Bose–Bose mixture on the zigzag chain at filling 1/4 + 1/4

Each site of the infinite zigzag chain (short bonds join i to i + 1, and long bonds i to i + 2) holds any number of bosons a and b, with n = n_a + n_b. A site has 2 short bonds and 2 long bonds.
H = −Σ_short K_ij − 0.1 Σ_long K_ij + Σ u_i, with K_ij = a_i†a_j + ½b_i†b_j + h.c. and u = 2n_a(n_a − 1) + 4n_b(n_b − 1) + 8n_a n_b.
Bound e, the lowest energy per site at mean density ⟨n_a⟩ = 1/4 and ⟨n_b⟩ = 1/4.

Bounds and percentage ranges are rounded outwards (lower ends down, upper ends up). Gaps and other percentages come from the printed numbers.

Anderson's bound writes H as a sum of overlapping cluster Hamiltonians h, each at least its lowest level. A chemical potential handles the density: replacing u by v = u + 0.7n_a − 0.4n_b shifts e by 0.075. Each h conserves N = Σ n, so small N can be diagonalized (levels at or near the minimum are rounded down, to certified floors). For the tail of large N, h is bounded by a sum of one-site floors, since K_ij ≤ κ_i + κ_j with κ = n_a + ½n_b, and minimizing over the composition gives u ≥ 2n² − 2n_a − 4n_b. Of the coefficients of n_a and n_b, the lower is used for n.
A short bond has h = −K₁₂ + (5/11)(v₁ + v₂). On |a, b⟩, |ab, 0⟩ (symmetrized) it is [3/22, −3/2; −3/2, 83/22]. For N = 0…5 the lowest levels, with their (N_a, N_b), are 0, −0.6819 (1, 0), −0.651 (2, 0), 0.283 (3, 0), 2.084 (4, 0), 4.781 (5, 0). For whole n the floor is (10/11)n² − 2.5n ≥ 3n − 183/22 on each end, so h ≥ 3N − 183/11, which is at least 1.3636 from N = 6 on.
A long bond has 0.1 times the h of a short bond.
So e ≥ −0.075 − 0.6819 − 0.0682 ≥ −0.826.

Trial states bound e from above. The best Gutzwiller product of one-site states that was found without phase separation has probabilities P(0), P(1), … ≈ 0.517, 0.466, 0.017, <0.001, … with |⟨a⟩| = 0.45 and |⟨b⟩| = 0.41. From its unrounded amplitudes, on-site energy 0.096 and hopping −0.627 give e ≤ −0.531. Products of clusters of 2 sites, holding 1/2 of the short bonds, give −0.556. Matrix-product states of bond dimension 2, 4, 8 and 12 give −0.598, −0.609, −0.628 and −0.628. Separating the species, each at density 1/2, in a matrix-product state, gives 1/2 × (−0.883) + 1/2 × (−0.375), or e ≤ −0.629.

In the table, a cluster's bonds first have equal weights within a class, each with its share of its ends. Then each u, n_a, n_b and bond gets its own weight. The chemical potential is optimized for every entry. Sectors up to the listed N are certified one by one, on symmetric states, which hold the lowest level by Perron–Frobenius. Gaps from the reweighted bounds to −0.629 are relative to T = 0.703, the size of the hopping energy in the phase-separated state.
clusters | sites | N ≤ | states in the largest sector | e ≥ (equal) | e ≥ (reweighted) | gap | seconds
bonds | 2, 2 | 18 | 50 | −0.826 | −0.826 | 28% | 1
pairs of adjacent bonds of one class | 3, 3 | 10 | 225 | −0.691 | −0.690 | 8.7% | 1
triangles | 3 | 10 | 225 | −0.687 | −0.686 | 8.1% | 0.7
two triangles on one bond | 4 | 12 | 3536 | −0.688 | −0.681 | 7.4% | 4

Once averaged over the lattice's symmetries, a state has the same ⟨n⟩, ⟨u⟩ and ⟨K⟩ throughout each class, and reweighting exploits that. The optimum of the equally weighted two triangles on one bond has these uncertified averages:
part | averages | its best share of the class's u or K
α: 2 sites of degree 2 | ⟨n⟩ = 0.50, ⟨u⟩ = 0.042 | 0.22
β: 2 sites of degree 3 | ⟨n⟩ = 0.50, ⟨u⟩ = 0.062 | 0.78
2 short bonds α–β | ⟨K⟩ = 0.71 | 0.50
2 long bonds α–β | ⟨K⟩ = 0.61 | 1.00
1 short bond β–β | ⟨K⟩ = 0.63 | 0.50
After reweighting, ⟨u⟩ = 0.061 on sites, ⟨K⟩ = 0.68 on short bonds and ⟨K⟩ = 0.64 on long bonds. Leaving the weights of n, of u or of the bonds unoptimized gives −0.682, −0.683 or −0.688. With all weights free, also making equivalent sites agree on every P(n) up to n = 4 adds nothing visible. At the reweighted optimum (−0.681) the 4-site cluster has N = 2. Thus −0.681 ≤ e ≤ −0.629, and the Gutzwiller bound is too high by 13% to 22% of T.

With the hopping scaled by s, using reweighted triangles:
s | e ≥ | Gutzwiller e ≤
1/4 | −0.159 | −0.111
1/2 | −0.327 | −0.238
3/4 | −0.503 | −0.378
5/4 | −0.874 | −0.691
3/2 | −1.067 | −0.859
2 | −1.462 | −1.210
As e is concave in s, the true hopping energy at s = 1 is at least (−1.462 + 0.629)/1 = −0.833 and at most (−0.629 + 0.159)/0.75 < −0.626.